The transverse-field Ising model on a 12-site fragment of the body-centred cubic lattice, at Γ = 1

With Pauli matrices on 12 sites, H = C − Γ Σ Xᵢ and C = Σ J ZᵢZⱼ over 20 bonds:
J = −1 on 1–4, 1–5, 1–6, 2–5, 2–6, 2–7, 2–8, 3–7, 3–8, 3–9, 4–10, 5–10, 5–11, 6–10, 6–11, 7–11, 7–12, 8–11, 8–12, 9–12
Bound the lowest energy E₀.

Bounds are rounded outwards (lower ones down, upper ones up), and the values g(b) are rounded down before they are summed. Errors come from the printed bounds.

C is least, −20, in 2 configurations, such as all up. So −20 − 12×1 = −32 ≤ E₀ ≤ −20. Give each site half of its bonds' energy, of size at most ½Σ|J|. Xᵢ anticommutes with that, so E₀ ≥ −2×√(1² + 1²) − 4×√(1² + 1.5²) − 6×√(1² + 2²) ≥ −23.456.

No off-diagonal element is positive, so E₀ ≥ min Hψ/ψ over configurations, for any ψ > 0 (Barta). Take ψ = r^(C/2) with r = 0.687. If flipping site i raises C by 2bᵢ, then Hψ/ψ = Σ g(bᵢ) with g(b) = −b/2 − 0.687ᵇ, which is at least −2.223 at b = 4, −1.825 at 3, −1.472 at 2, −1.187 at 1, −1 at 0, −0.956 at −1, −1.119 at −2, −1.585 at −3, −2.49 at −4. The worst configuration at 8 of the 19 values of C:
C | configurations | down spins of the worst | Hψ/ψ
−20 | 2 | {} | 6g(4) + 4g(3) + 2g(2) ≥ −23.582
−16 | 4 | {4} | 6g(4) + 2g(3) + g(2) + 2g(1) + g(−2) ≥ −21.953
−14 | 16 | {1} | 4g(4) + 3g(3) + 3g(2) + g(0) + g(−3) ≥ −21.368
−6 | 272 | {1,2} | g(4) + 3g(3) + 3g(2) + 3g(0) + g(−3) + g(−4) ≥ −19.189
0 | 1016 | {4,5,6} | 2g(4) + 2g(3) + g(2) + 2g(0) + g(−2) + 2g(−3) + 2g(−4) ≥ −20.837
6 | 272 | {3,4,5,6} | g(3) + 2g(2) + 3g(0) + g(−2) + 3g(−3) + 2g(−4) ≥ −18.623
16 | 4 | {4…8} | g(2) + 2g(−1) + g(−2) + 2g(−3) + 6g(−4) ≥ −22.613
20 | 2 | {4…9} | 2g(−2) + 4g(−3) + 6g(−4) ≥ −23.518
The other 11 values of C give at least −21.708, so Barta's bound is E₀ ≥ −23.582.

The eigenvector certifies −21.92982 ≤ E₀ ≤ −21.92981. It has mean X ≈ 0.32, and weight ≈ 0.71 on the 2 minima of C. Optimized Barta and Rayleigh bounds, with sizes counted after symmetry, and errors from that upper end relative to the 1.92981 that it gains below −20:
  log ψ ∝ C (1 parameter): −23.573 (85%) and −21.448 (25%)
  a weight per bond (3 parameters): −23.339 (73%) and −21.452 (25%)
  + ZᵢZⱼ at distance 2 (9 parameters): −22.150 (11%) and −21.783 (7.6%)
  + all ZᵢZⱼ (15 parameters): −22.081 (7.8%) and −21.865 (3.4%)
  + any function of each bᵢ (20 parameters, 0.2 s): −21.973 (2.2%) and −21.911 (0.97%)
Minimizing ⟨H⟩ subject only to ⟨O†O⟩ ≥ 0 needs no enumeration. It gives −22.190 (13%; 49 moments) with O spanned by 1 and single Paulis, −22.190 (13%; 80 moments) with bond ZZ too and −21.943 (0.68%; 343 moments, 0.8 s) with all bond strings.

The two simple lower bounds at other fields, each retuned:
Γ | anticommutation ≥ | r | Barta ≥ | E₀ ≤
0.25 | −20.24 | 0.48 | −20.31 | −20.11
3 | −41.38 | 0.8538 | −41.41 | −38.01
10 | −121.74 | 0.9515 | −121.75 | −120.50